Critical couplings of the well r²e^(−r) + 12e^(−3r), from Birman–Schwinger traces

In the continuum in three dimensions, H = −∇² − g v(r) (ħ = 1, mass ½), with v(r) = r²e^(−r) + 12e^(−3r). Bound states with ℓ = 0 appear at couplings g₁ < g₂ < …. Bound the first two from the sums Tₙ = Σⱼ gⱼ⁻ⁿ, then repeat for v multiplied by e^(−r) and for v multiplied by r.

Bounds are rounded outwards (lower ones down, upper ones up). Percentages come from the printed numbers.

At zero energy the reduced radial function obeys f″ = −g v f. Starting from f(∞) = 1, it is regular when the Jost function D(g) = f(0) vanishes. In f = Σ(−g)ⁿfₙ, with f₀ = 1, each fₙ₊₁ is v fₙ integrated twice from infinity. With D = Σ(−g)ⁿdₙ:

v f₀ = r²e^(−r) + 12e^(−3r)
f₁ = (6 + 4r + r²)e^(−r) + 4e^(−3r)/3
d₁ = 6 + 4/3 = 22/3 ≈ 7.333333
v f₁ = (6r² + 4r³ + r⁴)e^(−2r) + (72 + 48r + 40r²/3)e^(−4r) + 16e^(−6r)
f₂ = (57/8 + 21r/2 + 27r²/4 + 2r³ + r⁴/4)e^(−2r) + (101/16 + 23r/6 + 5r²/6)e^(−4r) + 4e^(−6r)/9
d₂ = 57/8 + 101/16 + 4/9 = 1999/144 ≈ 13.88194
v f₂ = (57r²/8 + 21r³/2 + 27r⁴/4 + 2r⁵ + r⁶/4)e^(−3r) + (171/2 + 126r + 1397r²/16 + 167r³/6 + 23r⁴/6)e^(−5r) + (303/4 + 46r + 94r²/9)e^(−7r) + 16e^(−9r)/3
f₃ = (10283/2916 + 3983r/486 + 1883r²/216 + 833r³/162 + 191r⁴/108 + r⁵/3 + r⁶/36)e^(−3r) + (32587/5000 + 109417r/12500 + 50493r²/10000 + 1019r³/750 + 23r⁴/150)e^(−5r) + (53021/28812 + 3274r/3087 + 94r²/441)e^(−7r) + 16e^(−9r)/243
d₃ = 10283/2916 + 32587/5000 + 53021/28812 + 16/243 ≈ 11.94989
d₄ ≈ 5.844600, d₅ ≈ 1.838433, d₆ ≈ 0.4026552

Decimals are shown rounded, and later steps use unrounded values. D is the determinant Π(1 − g/gⱼ) of a positive kernel, so T₁ = d₁, T₂ = d₁T₁ − 2d₂, and so on by Newton's identities:

T₂ = 484/9 − 1999/72 = 1873/72 ≈ 26.01389
T₃ = 20603/108 − 21989/216 + 104581193623/2917215000 ≈ 124.8173
T₄ ≈ 915.32659 − 361.12336 + 87.63253 − 23.37840 ≈ 618.4574
T₅ ≈ 3079.842, T₆ ≈ 15350.70

Positivity means Tₙ^(−1/n) < g₁ < Tₙ₋₁/Tₙ. By Bonferroni's inequalities, the first zero of D cut off at order n is a lower bound for odd n and an upper one for even n. A validated node count gives 0.200592742 < g₁ < 0.200592743, and brackets give each printed bound's relative error, from the middle of that interval.

n | Tₙ^(−1/n) | Tₙ₋₁/Tₙ | zero at order n
1 | 0.136 (32%) | none | 0.136 (32%)
2 | 0.1960 (2.3%) | 0.282 (41%) | none
3 | 0.20009 (0.25%) | 0.2085 (3.9%) | 0.1978 (1.4%)
4 | 0.200526 (0.033%) | 0.2019 (0.65%) | 0.20079 (0.098%)
5 | 0.2005830 (0.0049%) | 0.20081 (0.11%) | 0.2005843 (0.0042%)
6 | 0.2005912 (0.00077%) | 0.200633 (0.020%) | 0.20059302 (0.00014%)

Four traces also define a 2×2 Ritz problem, (T₁ − gT₂)(T₃ − gT₄) = (T₂ − gT₃)², or g² − 2.530526g + 0.4686490 = 0. Its roots G₁ ≈ 0.201195 and G₂ ≈ 2.3293 give g₁ ≤ 0.20120, 2.2 times closer than T₃/T₄, and g₂ ≤ 2.33. Taking G₂⁻⁴ ≈ 0.0340 out of T₄ raises that trace's bound from 0.2005268 to g₁ ≥ 0.2005296, which removes 4.2% of its error. Taking G₁⁻² ≈ 24.704 out of T₂ gives g₂ ≥ 0.87, which is 18% below the node count's g₂ ≈ 1.0662.

For v multiplied by e^(−r):
v f₀ = r²e^(−2r) + 12e^(−4r)
f₁ = (3/8 + r/2 + r²/4)e^(−2r) + 3e^(−4r)/4
d₁ = 3/8 + 3/4 = 9/8 = 1.125
v f₁ = (3r²/8 + r³/2 + r⁴/4)e^(−4r) + (9/2 + 6r + 15r²/4)e^(−6r) + 9e^(−8r)
f₂ = (57/2048 + 21r/256 + 27r²/256 + r³/16 + r⁴/64)e^(−4r) + (19/96 + 17r/72 + 5r²/48)e^(−6r) + 9e^(−8r)/64
d₂ = 57/2048 + 19/96 + 9/64 = 2251/6144 ≈ 0.3663737
d₃ ≈ 0.05489407, d₄ ≈ 0.004679455
T₂ = 81/64 − 2251/3072 = 1637/3072 ≈ 0.5328776
T₃ = 4911/8192 − 6753/16384 + 6556513181/39813120000 ≈ 0.3519991
T₄ ≈ 0.3959990 − 0.1952323 + 0.06175583 − 0.01871782 ≈ 0.2438047
Then g² − 14.41604g + 18.62785 = 0, so 1.4231 ≤ g₁ ≤ 1.436 and, from T₂, 4.59 ≤ g₂ ≤ 12.99.

For v multiplied by r:
v f₀ = r³e^(−r) + 12r e^(−3r)
f₁ = (24 + 18r + 6r² + r³)e^(−r) + (8/9 + 4r/3)e^(−3r)
d₁ = 24 + 8/9 = 224/9 ≈ 24.88889
v f₁ = (24r³ + 18r⁴ + 6r⁵ + r⁶)e^(−2r) + (288r + 216r² + 656r³/9 + 40r⁴/3)e^(−4r) + (32r/3 + 16r²)e^(−6r)
f₂ = (1683/16 + 171r + 1053r²/8 + 123r³/2 + 141r⁴/8 + 3r⁵ + r⁶/4)e^(−2r) + (3103/192 + 303r/8 + 533r²/24 + 56r³/9 + 5r⁴/6)e^(−4r) + (14/81 + 16r/27 + 4r²/9)e^(−6r)
d₂ = 1683/16 + 3103/192 + 14/81 = 629969/5184 ≈ 121.5218
d₃ ≈ 252.4088, d₄ ≈ 290.8368
T₂ = 50176/81 − 629969/2592 = 108407/288 ≈ 376.4132
T₃ = 758849/81 − 4409783/1458 + 9589443426944668393/12663903803906250 ≈ 7101.190
T₄ ≈ 176740.7 − 45742.4 + 6282.2 − 1163.3 ≈ 136117.2
Then g² − 0.8831618g + 0.04330892 = 0, so 0.0520623 ≤ g₁ ≤ 0.052114 and, from T₂, 0.349 ≤ g₂ ≤ 0.832.

In these two cases node counts give g₁ ≈ 1.4246 and 0.0520658, and g₂ ≈ 5.6161 and 0.40506, so g₂/g₁ goes from 5.32 to 3.94 and 7.78. Bargmann's 1/T₁ now falls short of g₁ by 38% and 23%, and T₂^(−1/2) by 3.8% and 1.0%.